Two-mode Dicke model of 4 + 10 qubits with a direct dipole coupling

Qubits with Pauli matrices X, Y, Z form groups of N = 4 and 10, and Σₛ sums over group s. They couple to two untruncated modes through q = a + a†, q′ = b + b† and yₛ = ΣₛXᵢ/√Nₛ. In units of a's quantum,
H = a†a + b†b + 0.5Σ₁Zᵢ + 2Σ₂Zᵢ + 0.4qy₁ + 0.5qy₂ − 0.5q′y₁ + 0.25q′y₂ + 0.1y₁².
Enclose the ground energy E over all spin sectors, and ⟨q²⟩.

Bounds are rounded outwards (lower ones down, upper ones up), and product states' energies are rounded up. Gaps come from the printed numbers.

With |A|² = A†A, a†a = |a − a†|²/4 + q²/4 − 1/2, so the commuting coordinates x = (q, q′, y₁, y₂) have the potential xᵀKx/4, with K = [1, 0, 0.8, 1; 0, 1, −1, 0.5; 0.8, −1, 0.4, 0; 1, 0.5, 0, 0]. The qubits' splittings are Δ = 1, 4. If each group were an oscillator (Holstein–Primakoff), the squared frequencies would be the eigenvalues of diag(1, 1, 1, 4)(K + diag(0, 0, 1, 4)), so z⁴ − 19.4z³ + 51.56z² − 22.32z − 3 = 0 and z ≈ −0.107, 0.690, 2.49, 16.3. A negative root means that ⟨X⟩ = 0 is unstable at large N, so there is no estimate. A product state with ⟨X⟩ = 0.685, 0.047, and each mode in its best Gaussian state, gives E ≤ −22.001. Ritz's method on 19305 permutation-symmetric states about ⟨X⟩ = 0 gives E ≤ −22.270, a gain of C ≈ 0.269.

From below, subtract |A|²/4 for one operator A on each mode and each qubit, as if the ground state were a Gaussian in x.
For a: A = (a − a†) + 0.817q + 0.06q′ + 0.554y₁ + 0.209y₂. Its commutator leaves (0.817 − 1)/2 = −0.0915.
For b: A = (b − b†) + 0.06q + 0.86q′ − 0.654y₁ + 0.1y₂. Its commutator leaves (0.86 − 1)/2 = −0.07.
For a qubit of group 1: A = −icY + 1.159(X − y₁/√4) + (0.394q − 0.465q′ + 1.004y₁ − 0.008y₂)/√4. Its own X has the weight 1.159 + (1.004 − 1.159)/4 = 1.12025, so c = 1/1.12025 ≈ 0.89266 makes the commutator supply 0.5Z. In the sum over the group, Σ(X − y/√N)² = N − y² and its cross terms cancel, so the group costs 4(c² + 1.159²)/4 ≤ 2.141.
For a qubit of group 2: A = −icY + 2.006(X − y₂/√10) + (0.415q + 0.2q′ − 0.021y₁ + 1.992y₂)/√10. Its own X has the weight 2.006 + (1.992 − 2.006)/10 = 2.0046, so c = 4/2.0046 ≈ 1.9954, and the cost is 10(c² + 2.006²)/4 ≤ 20.015.
Let W's rows be the linear forms in x that end each A. What is left of K is
K + diag(0, 0, 1.159², 2.006²) − WᵀW = [0.00145, −0.00041, −0.000239, −0.000281; −0.00041, 0.000575, 0.00026, −0.00066; −0.000239, 0.00026, 0.000192, −0.000522; −0.000281, −0.00066, −0.000522, 0.002227].
That is positive semidefinite, with the nonzero pivots 0.0015, 4.6e-4, 7.2e-5, 5.4e-5, so E ≥ −0.0915 − 0.07 − 2.141 − 20.015 = −22.3175.

With more digits, and with parts of W left out:
restriction | lower bound | gap/C | time
no x in the modes' A (adiabatic) | −23.004 | 2.7 | 40 ms
W diagonal | −23.753 | 5.5 | 20 ms
no q or q′ in the qubits' A | −22.764 | 1.8 | 20 ms
no y in the modes' A | −22.516 | 0.91 | 20 ms
no restriction | −22.314 | 0.16 | 20 ms

Re-optimized squares give H + 0.05q² ≥ −22.209 and H − 0.05q² ≥ −22.483. Subtracting E ≤ −22.27 and dividing shows 1.22 ≤ ⟨q²⟩ ≤ 4.26 in the ground state, where a's vacuum has 1.

With one thing changed, and C taken afresh in each row:
change | product state's ⟨X⟩ | its energy | oscillator estimate | E | gap/C
mode–qubit couplings × 0.25 | 0, 0 | −21.900000 | −21.922483 | [−21.921413, −21.921363] | 0.0023
× 0.5 | 0, 0 | −21.90000 | −21.96851 | [−21.96888, −21.96854] | 0.0050
× 0.75 | 0, 0 | −21.9000 | −22.0660 | [−22.0669, −22.0638] | 0.019
× 1.5 | 0.963, 0.298 | −23.911 | unstable | [−24.229, −24.085] | 0.83
× 2 | 0.992, 0.746 | −29.396 | unstable | [−29.705, −29.492] | 2.2
each N × 4 | 0.637, 0.044 | −88.173 | unstable | [−88.512, −88.410] | 0.43
each N × 20 | 0.622, 0.043 | −441.107 | unstable | [−441.455, −441.313] | 0.69